Grand potential of free fermions on the CdSO₄ net with two types of bond at T = 1

The infinite CdSO₄ net has sites A and B in each cell (r₁,r₂,r₃). With a bare letter meaning cell 0, the bonds of type 1 are the translates of A–A(0,1,0), A–B and B–B(1,0,0); those of type 2 are the translates of A–B(0,0,−1). Spinless fermions hop with the one-particle matrix h, whose elements are −2 on type 1 and −1 on type 2, at zero chemical potential. With Boltzmann's constant 1, bound W = −T ln 2 − Ω, where Ω is the grand potential per site.

Bounds are rounded outwards (lower ones down, upper ones up), and the gaps between them come from the printed numbers.

Over h's eigenvalues ε, Ω = ⟨ε⟩/2 − T⟨ln 2cosh(ε/2T)⟩. So W is the mean of g(x) = ln cosh((1/2)√x) over the spectrum of x = h². As a sum of T ln(1 + x/ν²) over Matsubara frequencies ν, g has derivatives of alternating sign. The largest absolute row sum of h is 7, so x ≤ 49.

Summing the squares in a row of hᵏ gives the diagonal of h²ᵏ.
h²: 3×2² + 1² = 13; h⁴: 13² + 6×4² + 6×2² = 289; h⁶: 3×44² + 25² + 2×10² + 14×8² + 13×4² + 2² = 7741; h⁸: 289² + 4×128² + 2×124² + 2×84² + 4×76² + 4×40² + 4×24² + 2×20² + 26×16² + 20×8² + 2×4² = 234497.

For k = 0, 1, …, the moments mₖ = ⟨xᵏ⟩ begin 1, 13, 289, 7741, 234497, 7792173, 277828129, 10447541341. The means of (49 − x)xᵏ begin 36, 348, 6420, 144812, 3698180, 103988348.

A Gauss, Radau or Lobatto rule replaces the spectrum by a few weighted nodes with the same moments up to order K, fixing none, one or both ends of x's range as nodes. The others are the roots of a polynomial that is orthogonal under the weight which vanishes at those ends. The rule integrates a Hermite interpolant of g, whose remainder has one sign, so rules with a node at 0 give lower bounds and the others upper bounds.
K = 1: Lobatto gives (36/49) g(0) + (13/49) g(49), so W ≥ 0.744.
   Gauss gives g(13), so W ≤ 1.137.
K = 2: Radau gives (120/289) g(0) + (169/289) g(289/13), so W ≥ 0.978.
   Radau gives (54/59) g(29/3) + (5/59) g(49) ≈ 0.8284 + 0.2379, so W ≤ 1.067.
K = 3: Lobatto gives 0.3497 g(0) + 0.6174 g(535/29) + 0.03285 g(49) ≈ 0 + 0.906 + 0.092, so W ≥ 0.998.
   Gauss, from the roots of 5x² − 166x + 713, gives 0.6561 g((83 − 2√831)/5) + 0.3439 g((83 + 2√831)/5) ≈ 0.3495 + 0.6753, so W ≤ 1.025.
K = 4: Radau, from the roots of 2139x² − 101414x + 980819, gives 0.2861 g(0) + 0.549860 g(13.5359) + 0.164045 g(33.8760) ≈ 0 + 0.64407 + 0.36417, so W ≥ 1.0082.
   Radau, from the roots of 573x² − 15516x + 47803, gives 0.549437 g(3.54497) + 0.432936 g(23.5336) + 0.017627 g(49) ≈ 0.21422 + 0.75340 + 0.04949, so W ≤ 1.0172.
K = 5: Lobatto, from the roots of 143409x² − 5582400x + 43309379, gives 0.2531 g(0) + 0.47380 g(10.699) + 0.262386 g(28.2278) + 0.010703 g(49) ≈ 0 + 0.4641 + 0.5164 + 0.0301, so W ≥ 1.0106.
   Gauss, from the roots of 8769x³ − 520659x² + 7503767x − 14959349, gives 0.4543 g(2.367) + 0.46245 g(18.928) + 0.08328 g(38.08) ≈ 0.1229 + 0.6914 + 0.1994, so W ≤ 1.0137.

Gaps are relative to the last row's midpoint, W ≈ 1.01, and some odd K are skipped.
K | W ≥ | W ≤ | gap/W
6 | 1.0117 | 1.0129 | 0.12%
7 | 1.01208 | 1.01249 | 0.041%
8 | 1.01222 | 1.01238 | 0.016%
10 | 1.012282 | 1.012305 | 0.0023%
12 | 1.0122913 | 1.0122946 | 0.00033%
14 | 1.01229266 | 1.01229317 | 5.0×10⁻⁵%
These rules and 14 exact moments took 0.2 s. The high-temperature series begins 13/8 − 289/192 + 7741/2880 − 3986449/645120 ≈ −3.372, with growing terms from the second on. At K = 8, knowing only x ≤ 98 gives W ≤ 1.01244, and having no ceiling W ≤ 1.01249, which multiply the gap by 1.4 and 1.7.

The derivatives of ½√x tanh(√x/2T) and of √x alternate too. At K = 14, the first gives the energy −1.4546234 ≤ ⟨H − μN⟩ ≤ −1.4546170 per site, hence for the entropy s = (⟨H − μN⟩ − Ω)/T, 0.2508164 ≤ s ≤ 0.2508234. The second gives −1.585 ≤ Ω ≤ −1.565 at T = 0.